Proving the ground-state spin of a seven-site cluster with 13 bonds as a hopping varies

The seven sites have one orbital each, and the 13 bonds are 1–2–…–7, 1–6, 1–7, 2–7, 3–5, 4–6, 4–7 and 5–7. The Hamiltonian is H = −t Σ hᵢⱼ + U Σ nᵢ↑nᵢ↓, where hᵢⱼ = Σσ (c†ᵢσ cⱼσ + h.c.) hops along a bond. Here t = −1 and U = 4, so energies are in units of |t|.

Let H(λ) be this Hamiltonian with the hopping on 1–7 multiplied by λ. E(S) is the finite model's lowest energy with six electrons and total spin S. Which spin is lowest at each point of 1.2 ≤ λ ≤ 2.4?

Lower bounds are rounded down, intervals where the spin is proved are rounded inwards, and those that contain a crossing outwards. Percentages come from the printed intervals.

Values on a grid prove nothing in between, but each E is a minimum of functions linear in λ, and so is concave. It therefore lies above the chord through any two lower bounds, between their points, and below the straight line ⟨H(λ)⟩ of any one trial state, whose slope is that state's hopping energy on the scaled bonds per unit λ. The lower bounds below come from verified Cholesky factorizations (the numbers of multiplets are 490 for S = 0 and 588 for S = 1; 0.7 s in all), and the lines from the lowest state at each point, rounded upwards.

λ | E(0) ≥ | line above E(0) | E(1) ≥ | line above E(1) | other spins ≥
1.2 | −6.6236 | −5.8951 − 0.6069λ | −6.5500 | −5.7246 − 0.6877λ | −5.2825
1.5 | −6.8381 | −5.5861 − 0.8346λ | −6.8026 | −5.3051 − 0.9983λ | −5.5989
1.7 | −7.0231 | −5.2919 − 1.0182λ | −7.0216 | −5.0057 − 1.1857λ | −5.8439
1.8 | −7.1297 | −5.1278 − 1.112λ | −7.1442 | −4.8683 − 1.2643λ | −5.9751
2 | −7.3698 | −4.8019 − 1.2838λ | −7.4104 | −4.6288 − 1.3907λ | −6.2525
2.4 | −7.9352 | −4.289 − 1.5192λ | −8.0024 | −4.273 − 1.5538λ | −6.8548

The lines above E(1) from λ = 2 and 2.4 meet at λ ≈ 2.18148, at a height of −7.6626. The nearest rival chord, under E(0), is at −7.6263 there and clears both ends too, so S = 1 on that whole interval. Between λ = 1.7 and 1.8, the chord under E(1) minus the line −5.2919 − 1.0182λ above E(0) goes from 0.00124 to −0.01954, which gives S = 0 from 1.7 up to 1.7059. Between λ = 1.8 and 1.7, the chord under E(0) minus the line −4.8683 − 1.2643λ above E(1) goes from 0.01434 to −0.00549, which gives S = 1 from 1.8 down to 1.728. The points were chosen one at a time, each near the middle of a long stretch that was still open. Using every interval's chords and the lines from its two ends, they decide this much:

point added | proved | share of the range left open
1.2 and 2.4 | S = 0 on (1.2, 1.32); S = 1 on (2.26, 2.4) | 78%
2 | S = 0 on (1.2, 1.35); S = 1 on (1.92, 2.4) | 48%
1.5 | S = 0 on (1.2, 1.59); S = 1 on (1.88, 2.4) | 24%
1.8 | S = 0 on (1.2, 1.61); S = 1 on (1.76, 2.4) | 13%
1.7 | S = 0 on (1.2, 1.7059); S = 1 on (1.7143, 2.4) | 0.70%

The singlet and the triplet cross somewhere in 1.7059 ≤ λ ≤ 1.7143. At λ = 1.7 their lines' slopes are −1.0182 and −1.1857, so raising λ favours the triplet.